Stretching zero-point energy of germetane

Consider the 8 bonds to hydrogen of germetane (SMILES C1[CH2][GeH2][CH2]1), leaving out all other motion: 1 is Ge–H (1.547 Å, a = 1.46 Å⁻¹); 2 is Ge–H (1.547 Å, a = 1.46 Å⁻¹); 3 and 4 are C–H (1.099 Å, a = 1.94 Å⁻¹); 5 and 6 are C–H (1.102 Å, a = 1.95 Å⁻¹); 7 is C–H (1.103 Å, a = 1.96 Å⁻¹); 8 is C–H (1.104 Å, a = 1.97 Å⁻¹). With Δrᵢ a bond's extension and aᵢ its Morse parameter, let xᵢ = aᵢΔrᵢ ∈ ℝ, pᵢ = −i∂/∂xᵢ and yᵢ = 1 − exp(−xᵢ). Wilson's kinetic matrix and B3LYP/def2-SVP force constants, rounded and without couplings under 0.4%, give symmetric matrices g and f. In cm⁻¹, H = p·gp + y·fy, with

p·gp = 36.1(p₁² + p₂²) + 68.2(p₃² + p₄²) + 68.9(p₅² + p₆²) + 69.7p₇² + 70.4p₈² − 0.32p₁p₂ − 3.4(p₃p₅ + p₄p₆) − 3.1p₇p₈,
y·fy = 30500y₁² + 30700y₂² + 35700(y₃² + y₄²) + 34800(y₅² + y₆²) + 33900y₇² + 33100y₈² + 370(y₃y₅ + y₄y₆) + 540y₇y₈.

Bound its lowest eigenvalue E. All claims are about this model, not about experiment.

Bounds, including any figure marked "at least", are rounded outwards (lower ones down, upper ones up); within lower bounds, ε and d·η/2 are rounded up, and the bonds' energies down. The percentages below come from the printed numbers.

Uncoupled, each bond would be a Morse oscillator with energy √(gᵢᵢfᵢᵢ) − gᵢᵢ/4, in all 1040.2843 + 1043.7190 + 2·1543.3153 + 2·1531.2323 + 1519.7250 + 1508.9124 = 11261.7359. Since |2gᵢⱼpᵢpⱼ| ≤ ε(gᵢᵢpᵢ² + gⱼⱼpⱼ²) for ε = |gᵢⱼ|/√(gᵢᵢgⱼⱼ), and likewise for f, paying for the cross terms leaves the shares (0.995, 0.995, 0.975, 0.975, 0.975, 0.975, 0.977, 0.977) of the gᵢᵢ and (1, 1, 0.994, 0.994, 0.994, 0.994, 0.991, 0.991) of the fᵢᵢ. So E ≥ 1037.7 + 1041.12 + 2·1519.48 + 2·1507.59 + 1495.49 + 1484.85 = 11113.3, and with one quantum in bond 1 the next level is at least 13134.82.

Completing a square with any vector field F(x) gives p·gp ≥ div F − F·g⁻¹F. Take F = N(y − η) for a matrix N with diagonal d, so that div F = Σdᵢ(1 − yᵢ), and put η = f⁻¹d/2. What remains is a quadratic form, and

E ≥ tr N − d·η/2 whenever f − Nᵀg⁻¹N ⪰ 0.

For N = diag(1046.9, 1050.4, 1544.9, 1544.9, 1533, 1533, 1526.2, 1515.5) that matrix has the pivots 139, 5.11, 683, 683, 8.10, 8.10, 465, 2.76, and E ≥ 11294.8 − 119.06. The choice N = √(gf) makes the matrix vanish. Its trace is half the sum of the harmonic frequencies 2096.3, 2107.8, 3039.3, 3075.8, 3075.8, 3087.3, 3141.1, 3141.1, which before their rounding is at least 11382.3049. It has d = (1049.31, 1052.74, 1560.19, 1560.19, 1548.28, 1548.28, 1536.98, 1526.34) and η = (0.0172, 0.0171, 0.0217, 0.0217, 0.0221, 0.0221, 0.0225, 0.0229), whose unrounded values give d·η/2 ≤ 120.9637.

From above, take the product of exp(−bᵢ(1 − mᵢ)xᵢ + bᵢyᵢ), with b = (29.07, 29.16, 22.88, 22.88, 22.47, 22.47, 22.05, 21.68) and means ⟨y⟩ = m = (0.0172, 0.0171, 0.0217, 0.0217, 0.0221, 0.0221, 0.0225, 0.0229). Its energy is 5570.36 (kinetic) + 5571.24 (variances) + 120.77 (m·fm). Ritz's method multiplies it by polynomials in y. Each distance below is to the best opposite bound, 11261.349155 or 11261.349157, relative to the anharmonic correction 120.9637.

method | bound | distance | time
N diagonal | ≥ 11175.74 | 71% | 50 ms
N on bonds that meet (16 entries) | ≥ 11261.3412 | 0.0066% | 30 ms
N full (64 entries) | ≥ 11261.3412 | 0.0066% | 10 ms
degree 0 (1 function) | ≤ 11262.4 | 0.87% | 60 ms
degree 2 (45 functions) | ≤ 11261.365 | 0.013% | 60 ms
degree 4 (495 functions) | ≤ 11261.349173 | 1.5×10⁻⁵% | 90 ms
degree 6 (3003 functions) | ≤ 11261.349157 | 1.7×10⁻⁶% | 200 ms

Temple's inequality, with the variance 0.001189 at degree 6 and the next level's bound 13134.82, gives E ≥ 11261.349155. That beats the full N. So 11261.349155 ≤ E ≤ 11261.349157 for germetane, and the uncoupled value is too high by at least 0.38.

Forcing some entries of N to zero, and maximizing its trace again, shows what the 5 kinds of pair with the largest |NᵢⱼNⱼᵢ| are worth; the loss is the fall in the lower bound. Couplings are relative to the geometric mean of the diagonal, and the correlation of the y's is the Ritz state's.

pairs | bonds | in g | in f | correlation | loss
(3,5) (4,6) | C–H, C–H | −0.025 | 0.005 | −0.015 | 59
(7,8) | C–H, C–H | −0.022 | 0.008 | −0.015 | 21
(1,2) | Ge–H, Ge–H | −0.004 | 0 | −0.002 | 4.6
(1,3) (1,4) | Ge–H, C–H | 0 | 0 | 0.000 | <0.3
(1,5) (1,6) | Ge–H, C–H | 0 | 0 | 0.000 | <0.3

For other masses, recalculate the full N, and the Ritz value at degree 6 with b and m adapted to the new g. A deuteron on bond 1 makes g₁₁ = 18.29 and 10963.371 ≤ E ≤ 10963.380. A deuteron on bond 2 makes g₂₂ = 18.29 and 10962.381 ≤ E ≤ 10962.390. A deuteron on bond 3 makes g₃₃ = 36.75 and 10854.056 ≤ E ≤ 10854.065. A deuteron on bond 5 makes g₅₅ = 37.12 and 10857.195 ≤ E ≤ 10857.205. A deuteron on bond 7 makes g₇₇ = 37.6 and 10861.018 ≤ E ≤ 10861.027. A deuteron on bond 8 makes g₈₈ = 37.97 and 10863.813 ≤ E ≤ 10863.822. In this model deuterium therefore prefers bond 3 (C–H), by at least 3.1 cm⁻¹.

Gaps and ratios use the printed bounds unless stated. Intermediate decimals and uncertified values are each rounded from full precision. The final lower bound is from Temple's inequality.